The ground-state spin of Fe₉Gd₂ as a strip of 9 edge-sharing triangles

Sites 1, 3…9, 11 are Fe³⁺ (s = 5/2); sites 2, 10 are Gd³⁺ (s = 7/2). H = Σ J Sᵢ·Sⱼ over 19 bonds (model values, cm⁻¹):
J = 20 on 1–3, 3–4, 3–5, 4–6, 5–6, 6–7, 6–8, 7–9, 8–9, 9–11
J = 10 on 4–5, 5–7, 7–8
J = 2 on 1–2, 2–3, 2–4, 8–10, 9–10, 10–11
Without diagonalizing, which total spin from 1/2 to 59/2 has the least energy E(S)? M is the total Sᶻ.

Bounds are rounded outwards (lower ones down, upper ones up). Differences and the percentage come from the printed bounds.

Lieb–Mattis fails on the loop 1–2–3–1, with its 3 antiferromagnetic bonds. A best collinear state turns 2, 3, 6, 9, 10 down and frustrates 2–3, 4–5, 5–7, 7–8, 9–10, for an energy −1542.5 + 2×222.5 = −1097.5 and |M| = 1/2.

S(A) sums the spins on the sites A, and a ⊗ b → c gives the sizes of two spins and of their sum. In a coupled state Sᵢ acts as gᵢS(A) (projection theorem), with g = 1 at first. Joining A to B adds the energy K times the product S(A)·S(B), where K = Σ J gᵢgⱼ over the bonds between them:
  Align S(1,4,5) to 15/2: g = 1/3, inner bonds 10×6.25 = 62.5.
  Align S(2,6,10) to 19/2: g = 5/19 for s = 5/2 and 7/19 for s = 7/2.
  Align S(7,8,11) to 15/2: g = 1/3, inner bonds 10×6.25 = 62.5.
  S(1,4,5) with S₃, 15/2 ⊗ 5/2 → 5: product (30 − 63.75 − 8.75)/2 = −21.25, K = 3×20×(1/3) = 20, energy −425; g scales by (63.75 − 21.25)/30 = 17/12 and −5/12.
  S(7,8,11) with S₉, 15/2 ⊗ 5/2 → 5: product (30 − 63.75 − 8.75)/2 = −21.25, K = 3×20×(1/3) = 20, energy −425; g scales by (63.75 − 21.25)/30 = 17/12 and −5/12.
  S(1,3,4,5) with S(7,8,9,11), 5 ⊗ 5 → 10: product (110 − 30 − 30)/2 = 25, K = 10×(17/36)×(17/36) = 1445/648, energy 36125/648; g scales by 1/2 and 1/2.
  S(1,3,4,5,7,8,9,11) with S(2,6,10), 10 ⊗ 19/2 → 1/2: product (0.75 − 110 − 99.75)/2 = −104.5, K = 4×2×(17/72)×(7/19) + 2×2×(−5/24)×(7/19) + 4×20×(17/72)×(5/19) = 611/114, energy −6721/12.
So min E ≤ 2×62.5 − 2×425 + 36125/648 − 6721/12 < −1229.3, with S = 1/2. A matrix-product state certifies E(1/2) ≤ −1245.4. Any sector with a lower bound above that is out.

Split H − (397/4)M into solvable pieces, whose minima add up to a lower bound. M′ is a piece's own M:
  2 S₁·S₂ − 12M′ is least at 5/2 ⊗ 7/2 → 5: 2×(11/4) − 12×5 = −109/2; likewise S₁₀·S₁₁
  (9/8) S₄·S₆ − (9/4)M′ is least at 5/2 ⊗ 5/2 → 1: (9/8)×(−31/4) − (9/4)×1 = −351/32; likewise S₆·S₈
  9 S₃·S(1,4) − (63/2)M′ is least at 5/2 ⊗ 5 → 5/2: 9×(−15) − (63/2)×(5/2) = −855/4; likewise S₉·S(8,11)
  11 S₃·S(1,5) − (77/2)M′ is least at 5/2 ⊗ 5 → 5/2: 11×(−15) − (77/2)×(5/2) = −1045/4; likewise S₉·S(7,11)
  (71/8) S₆·S(4,8) − (83/4)M′ is least at 5/2 ⊗ 5 → 5/2: (71/8)×(−15) − (83/4)×(5/2) = −185
  S(2,3,4)² − 9M′ is least at spin 7/2: 63/4 − 9×(7/2) = −63/4; likewise S(8,9,10)²
  (9/4) S(3,4,5)² − (45/4)M′ is least at spin 3/2: (9/4)×(15/4) − (45/4)×(3/2) = −135/16; likewise S(7,8,9)²
  (11/4) S(4,5,6)² − (31/2)M′ is least at spin 5/2: (11/4)×(35/4) − (31/2)×(5/2) = −235/16; likewise S(6,7,8)²
  5 S(5,6,7)² − 25M′ is least at spin 3/2: 5×(15/4) − 25×(3/2) = −75/4
  (9/2) S(3,6)·S(4,5) − 9M′ is least at 5 ⊗ 5 → 1: (9/2)×(−29) − 9×1 = −279/2; likewise S(6,9)·S(7,8)
Bonds in several pieces get their full J: 11 + 9 = 20 on 1–3; 9 + 2×9/2 + 2 = 20 on 3–4; 11 + 2×9/2 = 20 on 3–5; 11/2 + 9/2 = 10 on 4–5; 71/8 + 11/2 + 9/2 + 9/8 = 20 on 4–6; 10 + 11/2 + 9/2 = 20 on 5–6 (and bonds equivalent by symmetry). The pieces' fields total 77/2 + 63/2 + 12 = 82 on 1, 11; 12 + 9 = 21 on 2, 10; 77/2 + 63/2 + 45/4 + 2×9 = 397/4 on 3, 9; 63/2 + 83/4 + 31/2 + 45/4 + 2×9 + 9/4 = 397/4 on 4, 8; 77/2 + 25 + 31/2 + 45/4 + 9 = 397/4 on 5, 7; 25 + 83/4 + 2×31/2 + 2×9 + 2×9/4 = 397/4 on 6. The field missing on single spins costs at most 2×(69/4)×(5/2) + 2×(313/4)×(7/2) = 634. Subtract the squares' s(s+1) terms, 1841/4. The sum is −2×109/2 − 2×351/32 − 2×855/4 − 2×1045/4 − 185 − 2×63/4 − 2×135/16 − 2×235/16 − 75/4 − 2×279/2 − 634 − 1841/4 = −43771/16, so at M = S, E(S) ≥ −43771/16 + (397/4)S. That reaches −1245.4 at S ≈ 15.02, and excludes S ≥ 31/2.

A moment bound minimizes ⟨H⟩ requiring only ⟨O†O⟩ ≥ 0 for spin polynomials O of a given degree (at degree 3, scalars and vectors on connected sites), and that S² acts as S(S+1) in the moments used. Optimality adds two facts about a sector's lowest state: ⟨[H, Sᵢ·Sⱼ×Sₖ]⟩ = 0, and ⟨[O, [H, O]]⟩ ≥ 0 for O = Σ c Sᵢ·Sⱼ. Certified bounds on E(S) (costs are for S = 1/2), with a dash where one wasn't run:
S | multiplets | degree 1 (30 moments, <0.1 s) ≥ | degree 2 (820, 0.7 s) ≥ | + optimality (820, 1 s) ≥ | + degree 3 (3981, 28 s) ≥ | trial ≤
1/2 | 1,051,764 | −1534.5 | −1247.8 | −1247.4 | −1245.6 | −1245.4
3/2 | 2,027,634 | −1533.6 | −1246.9 | −1246.5 | −1244.7 | −1244.4
5/2 | 2,860,416 | −1532.1 | −1245.3 | −1244.9 | – | –
7/2 | 3,498,986 | −1530.0 | −1242.9 | – | – | –
9/2 | 3,913,252 | −1527.2 | −1240.0 | – | – | –
11/2 | 4,096,050 | −1523.8 | −1236.3 | – | – | –
13/2 | 4,061,904 | −1519.7 | −1231.9 | – | – | –
15/2 | 3,843,084 | −1514.9 | −1226.8 | – | – | –
17/2 | 3,483,816 | −1509.5 | −1221.0 | – | – | –
19/2 | 3,033,708 | −1503.3 | −1214.4 | – | – | –
21/2 | 2,541,456 | −1496.5 | −1207.1 | – | – | –
23/2 | 2,049,720 | −1488.8 | −1198.9 | – | – | –
25/2 | 1,591,712 | −1480.4 | −1189.9 | – | – | –
27/2 | 1,189,684 | −1471.2 | −1179.9 | – | – | –
29/2 | 855,144 | −1461.1 | −1168.9 | – | – | –
The spins not listed are already excluded.

Degree 1 removes none; degree 2 removes S = 5/2 to 29/2; optimality removes none; degree 3 removes S = 3/2. E(1/2) is enclosed to 0.2 cm⁻¹ (0.016% of 1245.4). So the ground state has S = 1/2, as the collinear state suggests. The lowest level of another spin lies between −1244.9 + 1245.4 = 0.5 and −1244.4 + 1245.6 = 1.2 cm⁻¹ higher.

Uncertified, symmetrized ⟨Sᵢ·Sⱼ⟩ at S = 1/2 in the last relaxation (trial state in brackets), for one bond of each symmetry class: −9.65 (−9.66) on 1–2, −7.10 (−7.10) on 1–3, 8.27 (8.28) on 2–3, −9.37 (−9.37) on 2–4, −6.82 (−6.83) on 3–4, −7.17 (−7.18) on 3–5, 6.18 (6.21) on 4–5, −6.75 (−6.75) on 4–6, −6.66 (−6.69) on 5–6, 5.40 (5.52) on 5–7.